Closing an energy window from both sides: 5 electrons in 7 orbitals of Cr(NH)H₂⁻

Cr(NH)H₂⁻, trigonal planar at the metal. It lies in the yz plane. Bond lengths in Å: Cr–N 1.69. We keep 5 electrons in 7 localized ROHF/def2-SVP orbitals of the quartet, and freeze the other 30. Filled in the mean field: 1 = πx(Cr–N). Half filled: 2 = d(Cr), 3 = dxy(Cr), 4 = d′(Cr). Empty: 5 = πx*(Cr–N), 6 = outer hybrid(Cr), 7 = outer dxy(Cr). Outer orbitals lie beyond the valence shells.

H = Σ h_pq E_pq + ½ Σ (pq|rs)(E_pq E_rs − δ_qr E_ps), where E_pq = a_p†a_q + b_p†b_q, and a and b annihilate up and down electrons. Our bounds are for this finite model, defined by these rounded integrals, with h_pq = h_qp, (pq|rs) = (qp|rs) = (rs|pq) and all others zero. Repulsion integrals under 3 were replaced by their mean field. All energies are in millihartree.
h11 = −1697, h22 = −2414, h33 = −2458, h44 = −2333, h55 = −2208, h66 = −919, h77 = −895, h15 = −324, h24 = −20, h26 = −63, h37 = 347, h46 = 359
(11|11) = 522, (11|22) = 352, (11|33) = 346, (11|44) = 344, (11|55) = 406, (11|66) = 249, (11|77) = 280, (22|22) = 768, (22|33) = 743, (22|44) = 688, (22|55) = 659, (22|66) = 360, (22|77) = 437, (33|33) = 817, (33|44) = 725, (33|55) = 657, (33|66) = 372, (33|77) = 462, (44|44) = 744, (44|55) = 628, (44|66) = 376, (44|77) = 427, (55|55) = 643, (55|66) = 343, (55|77) = 401, (66|66) = 281, (66|77) = 296, (77|77) = 369
(12|12) = 7, (13|13) = 5, (14|14) = 5, (15|15) = 101, (16|16) = 4, (17|17) = 6, (23|23) = 25, (24|24) = 33, (25|25) = 16, (26|26) = 8, (27|27) = 8, (34|34) = 27, (35|35) = 26, (36|36) = 7, (37|37) = 79, (45|45) = 27, (46|46) = 61, (47|47) = 6, (56|56) = 6, (57|57) = 6, (67|67) = 15
(11|15) = −79, (11|24) = −9, (11|26) = 8, (11|37) = −28, (11|46) = −47, (22|15) = 142, (22|24) = 9, (22|26) = 31, (22|37) = −153, (22|46) = −138, (33|15) = 144, (33|24) = 26, (33|26) = 23, (33|37) = −177, (33|46) = −146, (44|15) = 129, (44|24) = 8, (44|26) = 26, (44|37) = −151, (44|46) = −152, (55|15) = 98, (55|24) = −4, (55|26) = 29, (55|37) = −128, (55|46) = −121, (66|15) = 43, (66|26) = 7, (66|37) = −36, (66|46) = −33, (77|15) = 61, (77|24) = 10, (77|26) = 5, (77|37) = −44, (77|46) = −48
(12|25) = 6, (12|45) = 3, (13|35) = 10, (14|45) = 8, (15|24) = 3, (15|26) = 7, (15|37) = −42, (15|46) = −32, (23|27) = −4, (23|34) = −9, (23|36) = 3, (23|67) = −7, (24|26) = −11, (24|37) = −8, (25|45) = 5, (26|37) = −11, (26|46) = −10, (27|36) = −4, (27|67) = −4, (34|36) = −8, (34|47) = −8, (34|67) = 10, (35|57) = −7, (36|47) = 6, (37|46) = 56, (45|56) = −7

We want a narrow window on the energy E of the lowest quartet. Is the lower bound or the trial state more at fault? The variational 2-RDM (two-electron reduced density matrix) lower bound, or bootstrap, is a semidefinite program. Its unknowns are the one- and two-body moments (expectation values), and it minimizes ⟨H⟩ under conditions that the true state meets. The moments that it finds, the minimizer, need not be those of any state. They can be taken real, and averaged over spin rotations and the changes of orbitals' signs that leave H unchanged. For an open shell, averaging over rotations makes the program smaller but the bound weaker. We start with the sum rules ⟨N⟩ = 5, ⟨E_pq N⟩ = 5⟨E_pq⟩ and ⟨S²⟩ = 15/4, and with ⟨O†O⟩ ≥ 0 for every O that removes two electrons (the P condition), adds two (Q) or moves one (G). At each step we try further conditions, going on to larger ones, up to a limit, if none gains much. We shortlist them by their results, and from that list keep the cheapest that gains at least two thirds as much as the best. We then try some larger trial states, and take the smallest that would gain more than that condition did. As if full CI were out of reach, we allow at most 190 coefficients.

For orbital 1, say, α1 = a1†a1, β1 = b1†b1, α1′ = 1 − α1, n1 = E11, m1 = 2 − n1, q1 = n1 − 1, S1 is its spin, and s1 and d1 project on single and double occupation. A configuration lists the number of electrons in each orbital. The upper bound comes from a cheap configuration-interaction (CI) trial state, here CI in the configurations 2111000, 0111200, 1101101, 1111100, 1110110, 2100011, 1011110, 1210100 and 2001011, at −5965.370. Its main configurations, with their weights rounded down, are 2111000 92.8%, 1111100 4.2%, 0111200 2.1%, 1101101 0.32%, 1110110 0.32%, 2100011 0.06%. We start from the minimizer's likeliest configuration, and add others, now and later, in order of their gains in perturbation theory. Numbers are computed in floating point unless they are called proved. Proved bounds are rounded outwards. Unproved energies and gains can be off by 1 in their last digit, as we round them so that they add up. Working uses the printed numbers, an expectation value given without working uses the unrounded moments, and a 0 may be a small number rounded.

Step 1. P, Q and G give −5973.940, which leaves a gap of 8.570. We show a few of the moments, rounded, in units of 10⁻⁴. We mostly pick ones that differ a lot from the trial state's, or that a test below depends on.
moment | meaning | trial state | minimizer
d5 | πx*(Cr–N) doubly occupied | 216 | 416
m1q2 | holes in πx(Cr–N) times excess electrons in d(Cr) | −1 | −580
q2n5 | excess electrons in d(Cr) times electrons in πx*(Cr–N) | −1 | −597
q3n5 | excess electrons in dxy(Cr) times electrons in πx*(Cr–N) | −33 | 122
q4n5 | excess electrons in d′(Cr) times electrons in πx*(Cr–N) | −33 | 150
S4·S5 | spin correlation of d′(Cr) and πx*(Cr–N) | 103 | 270
E51² | a pair from πx(Cr–N) to πx*(Cr–N) | −2835 | −3669
Against the trial state, the minimizer changes the terms of H that move no electrons by +21.25. Among the others, it saves most on moving a pair from πx(Cr–N) to πx*(Cr–N) (−8.43), then an electron from πx(Cr–N) to πx*(Cr–N) (−6.89), then an electron from dxy(Cr) to outer dxy(Cr) (−4.51).

Erdahl's T1 condition is ⟨O†O + OO†⟩ ≥ 0 for any sum O of products of three annihilators. The three-body terms cancel. T2 is like T1, but for products of a creator followed by two annihilators. The negative eigenvalues of the whole T1 matrix, over spin orbitals, add up to −2128 in those units, with most weight on products of the orbitals 145 (17%), 135 (15%), 225 (9%) and 144 (8%). Those of T2 add up to −7193, led by 4†15 (5%), 1†13 (5%), 1†15 (5%) and 5†45 (5%).

To find the numbered tests, we scan thousands of simple inequalities at the minimizer, and pick a few that it breaks, favouring short ones with a large estimated gain.

(1) The spin of d′(Cr) can couple to πx*(Cr–N) only while that holds one electron, and S4·S5 is −¾ in a singlet and ¼ in a triplet. So S4·S5 ≤ ¼ s5.
⟨¼ s5 − S4·S5⟩ = ¼(556) − 270 = −131, which is impossible. The trial state gives 20.8.

(2) X = α3 + β3 + α4 + β4 − α5 − 1 takes integer values, so X(X − 1) ≥ 0.
⟨½X(X − 1)⟩ = ⟨1 − α3 − β3 − α4 − β4 + 2 α5 + α3β3 + α3α4 + β3α4 + α3β4 + β3β4 − α3α5 − β3α5 + α4β4 − α4α5 − β4α5⟩ = 10000 − 4971 − 4971 − 4948 − 4948 + 2(694) + 27 + 3266 + 1636 + 1636 + 3266 − 451 − 304 + 10 − 474 − 295 = −133, which is impossible. The trial state gives 39. Mixing in 133/172 ≈ 77% of the trial state would repair it, so alone it can close at most that much of the gap.

T2′ extends T2 by letting each of its two squares add its own single annihilators, on any of the same orbitals, to O. Braces limit O to some orbitals. Three sets in braces give the orbitals for each of O's three factors. Doublet or quartet limits O to that spin. We can ask that a few orbitals have a positive reduced density matrix, with only the electron numbers and spins that the other orbitals can complete. Its higher moments are new unknowns, shared with any other condition on those orbitals.
A condition's cost is its number of Lagrange multipliers: one for an equation or inequality, and r(r + 1)/2 for each spin block with r rows, which makes 3724 for P, Q and G. Its least eigenvalue is that of its matrix at the current minimizer, in the moments' units, with a row for each distinct product of operators. Its gain is the rise in the bound when we add it and solve again. A density matrix has a row for each allowed state. Higher moments are chosen to make the least eigenvalue as large as possible, even where kept conditions share them.
To search for good orbitals for a type of condition, we estimate the gains of many choices, solve with up to three of the most promising, and list the best. Other candidates may just take the orbitals of a numbered test. In all we solve with 9 conditions, and list 6.
condition | cost | least eigenvalue | gain
(1) alone | 1 | – | 0.293
(2) alone | 1 | – | 0.376
doublet T2 on {3,4}†{1,5}{1,5} | 36 | −187 | 1.366
density matrix of {3,4,5} | 77 | −21 | 0.779
T2′ on {3,4}†{5}{1,5} | 108 | −175 | 0.864
T1 on {1,2,4,5} | 220 | −181 | 2.055
We keep T1 on {1,2,4,5}, and the gap falls to 6.515.

We can also lower the upper bound. The trial state has 21 coefficients, one for each spin-adapted configuration, and we try some with more.
trial state | coefficients | fall in energy
the same CI with 0101201 and 0110210 added | 23 | 1.043
CISD (up to two electrons moved from 2111000) | 121 | 0.756
multireference CISD (up to two electrons moved from 2111000 or 1111100) | 187 | 2.281
multireference CISD (up to two electrons moved from 2111000, 1111100 or 0111200) | 190 | 2.394
We move to multireference CISD (up to two electrons moved from 2111000 or 1111100), at −5967.651, and the gap falls to 4.234.

Step 2.
moment | meaning | trial state | minimizer
q2 | excess electrons in d(Cr) | −3 | −187
q3n5 | excess electrons in dxy(Cr) times electrons in πx*(Cr–N) | −50 | 105
S1·S3 | spin correlation of πx(Cr–N) and dxy(Cr) | −227 | −60
S3·S5 | spin correlation of dxy(Cr) and πx*(Cr–N) | 113 | 237
E73E64 | electrons from dxy(Cr) to outer dxy(Cr) and from d′(Cr) to outer hybrid(Cr) | −302 | −671

The negative eigenvalues of T1 add up to −886, led by 135 (33%), 133 (10%), 134 (8%) and 144 (6%). Those of T2 add up to −3786, led by 3†15 (8%), 1†13 (7%), 5†35 (6%) and 5†33 (3%).

(3) This tests the spins and occupations of πx(Cr–N), dxy(Cr) and πx*(Cr–N) with the T2 operators u = a3†a1a5 and v = b3†a1b5, writing (u,v) for ⟨u†v + vu†⟩.
(u,u) = ⟨α1α3′α5 + α1′α3α5′⟩ = ⟨α5 + α1′α3 − α1′α5 − α3α5⟩ = 630 + 345 − 522 − 420 = 33
(v,v) = ⟨α1β3′β5 + α1′β3β5′⟩ = ⟨β5 + α1′β3 − α1′β5 − β3β5⟩ = 630 + 305 − 400 − 420 = 115
(u,v) = ⟨a3†b5†b3a5⟩ = −158
For O = u + v, (O,O) = 33 + 115 + 2(−158) = −168, which is impossible. The trial state gives 51.

(4) An orbital that is empty or doubly occupied acts as a spin ½ (Anderson's pseudospin), which adding a pair flips. W = ¼[(n3 − 1)(n5 − 1) − (E35² + E53²)] is a product of the pseudospins of dxy(Cr) and πx*(Cr–N). It is ¼ or −¾ if neither is singly occupied, and otherwise 0. So W ≤ ¼(1 − s3).
⟨¼(1 − s3) − W⟩ = ⟨¼ + ¼ q3 − ¼ s3 − ¼ q3n5 + ½ E53²⟩ = 2500 + ¼(−23) − ¼(9897) − ¼(105) + ½(−54) ≈ −33, which is impossible. The trial state gives 12.4. So alone it can close at most 33/45.4 ≈ 73% of the gap.

We solve with 13 conditions, and list 9.
condition | cost | least eigenvalue | gain
(4) alone | 1 | – | 0.036
(3) with any coefficients | 3 | −89 | 0.090
T2 on {3}†{1}{5} | 4 | −95 | 0.094
density matrix of {3,5} | 14 | −47 | 0.126
doublet T2 on {3,4}†{1,5}{1,5} | 36 | −140 | 0.510
doublet T2 on {2,3,4}†{1,5}{1,5} | 78 | −140 | 0.641
quartet T2 on {3,7}†{1,5}{2,4,5,6} | 105 | −8.0 | 0.078
T1 on {1,5}{1,3,5}{1,3,6,7} | 328 | −150 | 1.173
quartet T1 | 630 | 46 | 0.000
We keep T1 on {1,5}{1,3,5}{1,3,6,7}, and the gap falls to 3.061.

trial state | coefficients | fall in energy
the same CI with 0100211, 0001211 and 0102011 added | 190 | 0.113
multireference CISD (up to two electrons moved from 2111000, 1111100 or 0111200) | 190 | 0.113
The condition gained more, so the trial state stays.

Step 3.
moment | meaning | trial state | minimizer
q2 | excess electrons in d(Cr) | −3 | −71
s2 | d(Cr) singly occupied | 9995 | 9926
m1n6 | holes in πx(Cr–N) times electrons in outer hybrid(Cr) | 58 | 121
m1q4 | holes in πx(Cr–N) times excess electrons in d′(Cr) | −55 | −14
E73E64 | electrons from dxy(Cr) to outer dxy(Cr) and from d′(Cr) to outer hybrid(Cr) | −302 | −620
Against the trial state, the minimizer changes the terms of H that move no electrons by +6.03. Among the others, it saves most on moving two electrons from dxy(Cr) and d′(Cr) to outer hybrid(Cr) and outer dxy(Cr) (−3.18), then an electron from d′(Cr) to outer hybrid(Cr) (−1.66), then an electron from dxy(Cr) to outer dxy(Cr) (−1.40).

The negative eigenvalues of T1 add up to −298, led by 144 (19%), 134 (17%), 145 (11%) and 125 (6%). Those of T2 add up to −2122, led by 2†14 (3%), 6†17 (3%), 6†16 (3%) and 7†16 (3%).

(5) This tests the amplitude for moving two electrons from πx(Cr–N) and d′(Cr) to πx*(Cr–N) and outer hybrid(Cr) with the T1 operators u = a1a4b4, v = a1a4b6 and w = b4a5a6.
(u,u) = ⟨α1α4β4 + α1′α4′β4′⟩ = ⟨α1′ − α1′α4 − α1′β4 + α4β4⟩ = 587 − 353 − 227 + 5 = 12
(v,v) = ⟨α1α4β6 + α1′α4′β6′⟩ = ⟨α1′ − α1′α4 − α1′β6 + α4β6⟩ = 587 − 353 − 26 + 15 = 223
(w,w) = ⟨β4α5α6 + β4′α5′α6′⟩ = ⟨1 − β4 − α5 − α6 + β4α5 + β4α6 + α5α6⟩ = 10000 − 4966 − 584 − 51 + 243 + 15 + 25 = 4682
(u,v) = ⟨−b6†b4α1′ + b6†b4α4⟩ = −60 + 8 = −52
(u,w) = ⟨a5†a6†a4a1⟩ = 238
(v,w) = 0
For O = 20u + 4v − w, (O,O) = 400(12) + 16(223) + 4682 + 160(−52) − 40(238) − 8(0) = −4790, which is impossible. The trial state gives 4601. So alone it can close at most 4790/9391 ≈ 51% of the gap.

(6) X = α4 + β4 + α6 + β6 − α1′ takes integer values, so X(X − 1) ≥ 0.
⟨½X(X − 1)⟩ = ⟨α1′ − α1′α4 − α1′β4 − α1′α6 − α1′β6 + α4β4 + α4α6 + β4α6 + α4β6 + β4β6 + α6β6⟩ = −14, which is impossible. The trial state gives 2.3.

We solve with 29 conditions, and list 9. From a long list like this one we also drop some at random, but never the best of all.
condition | cost | least eigenvalue | gain
(5) alone | 1 | – | 0.020
T1 on {4}{1,5}{4,6} | 24 | −22 | 0.051
density matrix of {1,4,6} | 77 | −1.6 | 0.069
doublet T2 on {2,3,4}†{1,5}{1,5} | 78 | −10 | 0.065
(6) for every choice of orbitals | 105 | – | 0.023
density matrix of {3,4,6,7} | 437 | −1.2 | 0.588
T1 on {1,2,4,5,6} | 875 | −41 | 0.458
T1 on {1,2,4,5,6,7} | 2695 | −41 | 0.511
all of T1 | 6958 | −41 | 0.658
The last addition has cut the gain of doublet T2 on {2,3,4}†{1,5}{1,5} from 0.641 to 0.065. We keep the density matrix of {3,4,6,7}, and the gap falls to 2.473.

trial state | coefficients | fall in energy
the same CI with 0100211, 0001211 and 0102011 added | 190 | 0.113
multireference CISD (up to two electrons moved from 2111000, 1111100 or 0111200) | 190 | 0.113
The condition gained more, so the trial state stays.

Step 4.
moment | meaning | trial state | minimizer
q2 | excess electrons in d(Cr) | −3 | −79
s2 | d(Cr) singly occupied | 9995 | 9916
q2q3 | excess electrons in d(Cr) times excess electrons in dxy(Cr) | 0 | −39
E51E73 | electrons from πx(Cr–N) to πx*(Cr–N) and from dxy(Cr) to outer dxy(Cr) | 751 | 934
E73E64 | electrons from dxy(Cr) to outer dxy(Cr) and from d′(Cr) to outer hybrid(Cr) | −302 | −492

The negative eigenvalues of T1 add up to −281, led by 144 (14%), 134 (13%), 125 (8%) and 123 (8%). Those of T2 add up to −1440, led by 4†25 (3%), 2†14 (3%), 6†17 (3%) and 5†15 (3%).

(7) X = −q2 − q3, or 2 less the electrons in d(Cr) and dxy(Cr), takes integer values, so X² ≥ X.
⟨X⟩ = ⟨−q2 − q3⟩ = −(−79) − (−19) = 98
⟨X²⟩ = ⟨2 − s2 − s3 + 2 q2q3⟩ = 20000 − 9916 − 9925 + 2(−39) = 81
⟨½X(X − 1)⟩ = ½(81) − ½(98) = −8.5, which is impossible. The trial state gives 1.1.

We solve with 9 conditions, and list 5.
condition | cost | least eigenvalue | gain
(7) for every choice of orbitals | 21 | – | 0.009
quartet T2 on {1,2,4,6}†{1,4,5,6,7}{3,4,5,6,7} | 1830 | −4.8 | 0.008
doublet T2 on {2,3,7}†{1,5}{2,3,4,6,7} | 1830 | −29 | 0.370
T2′ on {1,2,3,4,5,6}†{1,5}{1,2,3,4,5} | 6789 | −55 | 0.356
all of T1 | 6958 | −38 | 0.491
We keep doublet T2 on {2,3,7}†{1,5}{2,3,4,6,7}, and the gap falls to 2.103.

trial state | coefficients | fall in energy
the same CI with 0100211, 0001211 and 0102011 added | 190 | 0.113
multireference CISD (up to two electrons moved from 2111000, 1111100 or 0111200) | 190 | 0.113
The condition gained more, so the trial state stays.

We stop here, at our limit of four steps.

These four additions cost 2815. Leaving out each addition in turn would lose 1.543, 1.010, 0.432 and 0.370. For comparison, with the last trial state, P, Q and G would leave 2.403 with all of T1 at a cost of 6958, or 0.624 with all of T2′ at a cost of 74781.

For the member of the multiplet with Sz = S, which S₊ annihilates, instead of the average over rotations, P, Q and G alone would cost 10675 and leave an energy gap of 0.827.

For the conditions that we kept, the Lagrange multipliers write H as a constant plus terms with nonnegative expectation values (a sum-of-squares certificate, too long to print). Rounding them and the trial state, checking in exact arithmetic and rounding the result outwards proves −5969.755 ≤ E ≤ −5967.650.
Evaluating the certificate in the trial state shows where the remaining gap is, rounded so as to add up: 0.460 in P, 0.003 in Q, 0.925 in G, 0.069 in T1 on {1,2,4,5}, 0.152 in T1 on {1,5}{1,3,5}{1,3,6,7}, 0.309 in the density matrix of {3,4,6,7} and 0.185 in doublet T2 on {2,3,7}†{1,5}{2,3,4,6,7}. Full CI, which is affordable here, gives −5967.764, so 0.113 of the gap is the trial state's own error.